Randomly cut springs in a harmonic square–octagon lattice: the zero-point energy

Atoms of mass 1 on the infinite square–octagon lattice (the 4.8.8 tiling, whose squares are joined by link bonds) have one displacement x each. A site has 2 square bonds and 1 link bond. A bond costs ½K(x_i − x_j)², with K = 2 (square) and 1 (link). Independently, with probability 1/2, each link bond is removed.
Bound the quantum ground-state energy per atom, e, with ħ = 1.

Bounds and ranges, including those in percent, are rounded outwards (lower ends down, upper ends up). Gaps and other percentages come from the printed bounds.

Let ξ = 1 or 0 be the factor on a link bond's stiffness, so that ξ_k = ⟨ξᵏ⟩ = 1/2 for every k ≥ 1. With D the force-constant matrix in mass-weighted coordinates, e = ½ tr √D per atom. This is 1.044615 to 1.044667 if every ξ = 1, and 0.853553 to 0.853555 if every ξ = 0. It is jointly concave in the ξ's and, as a trace norm, jointly convex in their square roots. By Jensen's inequality, the uniform crystal with ξ = 1/2 gives e ≤ 0.9761, and that with ξ = 1/4 = ⟨√ξ⟩² gives e ≥ 0.9330. Raising one ξ lowers D^(−1/2), and with it the slope of e in any other, so e is also concave in the probability. Two pure domains thus give e ≥ 1/2 × 1.044615 + 1/2 × 0.853553 ≥ 0.9490.

At most μ₀ = 1 mode per atom can have ω > 0. The moments μ_k = tr Dᵏ per atom are sums over closed walks on the springs. Staying on one has the weight K(1/m_i + 1/m_j), and stepping to another at the same atom ±K/m. Using one link bond j times brings a factor ξ_j:
μ₁ = 4 + ξ₁ = 9/2
μ₂ = 24 + 8ξ₁ + 2ξ₂ = 29
μ₃ = 160 + 72ξ₁ + 24ξ₂ + 4ξ₃ = 210
μ₄ = 1152 + 640ξ₁ + 256ξ₂ + 16ξ₁² + 64ξ₃ + 8ξ₄ = 1640

Now 2e sums ω over the modes, and μ_k sums ω²ᵏ. By Hölder's inequality, e ≤ ½√(μ₀μ₁) ≤ 1.0607 and e ≥ ½√(μ₁³/μ₂) ≥ 0.8863. Polynomials that are nonnegative for ω ≥ 0 and have no odd power beyond ω, summed over the modes, do better:
(ω − 1.5)²(ω − 2.5)²(ω² + 8ω + 19.75) = ω⁶ − 20.75ω⁴ + 238.1875ω² − 480ω + 277.734375 ≥ 0, so 960e ≤ 277.734375μ₀ + 238.1875μ₁ − 20.75μ₂ + μ₃, or e ≤ 0.9978.
ω(ω − 2)²(ω − 3)²(31ω³ + 310ω² + 1111ω + 1500) = 31ω⁸ − 842ω⁶ + 8623ω⁴ − 50004ω² + 54000ω ≥ 0, so 108000e ≥ 50004μ₁ − 8623μ₂ + 842μ₃ − 31μ₄, or e ≥ 0.9345.

Such polynomials with n double roots need the moments up to μ_2n, and the best roots are Gauss nodes. The moments are exact, from an expansion in the fluctuations of ξ with the listed number of terms.
n | μ_2n/μ_(2n−1) | terms | e ≥ | e ≤ | gap/upper bound | seconds from n − 1 to n
2 | 7.81 | 19 | 0.9349 | 0.9941 | 6.0% | 0.001
3 | 8.46 | 55 | 0.9463 | 0.9721 | 2.7% | 0.001
4 | 8.72 | 144 | 0.9549 | 0.9692 | 1.5% | 0.002
5 | 8.85 | 359 | 0.9572 | 0.9676 | 1.1% | 0.004
6 | 8.92 | 870 | 0.9584 | 0.9656 | 0.75% | 0.003
8 | 9.03 | 4880 | 0.9603 | 0.9646 | 0.45% | 0.01
10 | 9.12 | 26374 | 0.96123 | 0.96399 | 0.29% | 0.08
12 | 9.19 | 138610 | 0.96154 | 0.96357 | 0.21% | 0.8
14 | 9.25 | 720138 | 0.96176 | 0.96333 | 0.16% | 6
16 | 9.29 | 3691311 | 0.96193 | 0.96320 | 0.13% | 33
In all, 0.96193 ≤ e ≤ 0.96320.

The random mixture lies 1.3% to 1.5% above two pure domains. At other probabilities, with n = 15:
probability | μ₁ | μ₂ | e ≥ | e ≤ | excess over domains
0.1 | 4.9 | 33 | 1.029317 | 1.029565 | 0.36% to 0.40%
0.25 | 4.75 | 31.5 | 1.00558 | 1.00601 | 0.87% to 0.92%
0.75 | 4.25 | 26.5 | 0.91085 | 0.91296 | 1.0% to 1.3%
0.9 | 4.1 | 25 | 0.87704 | 0.87799 | 0.5% to 0.7%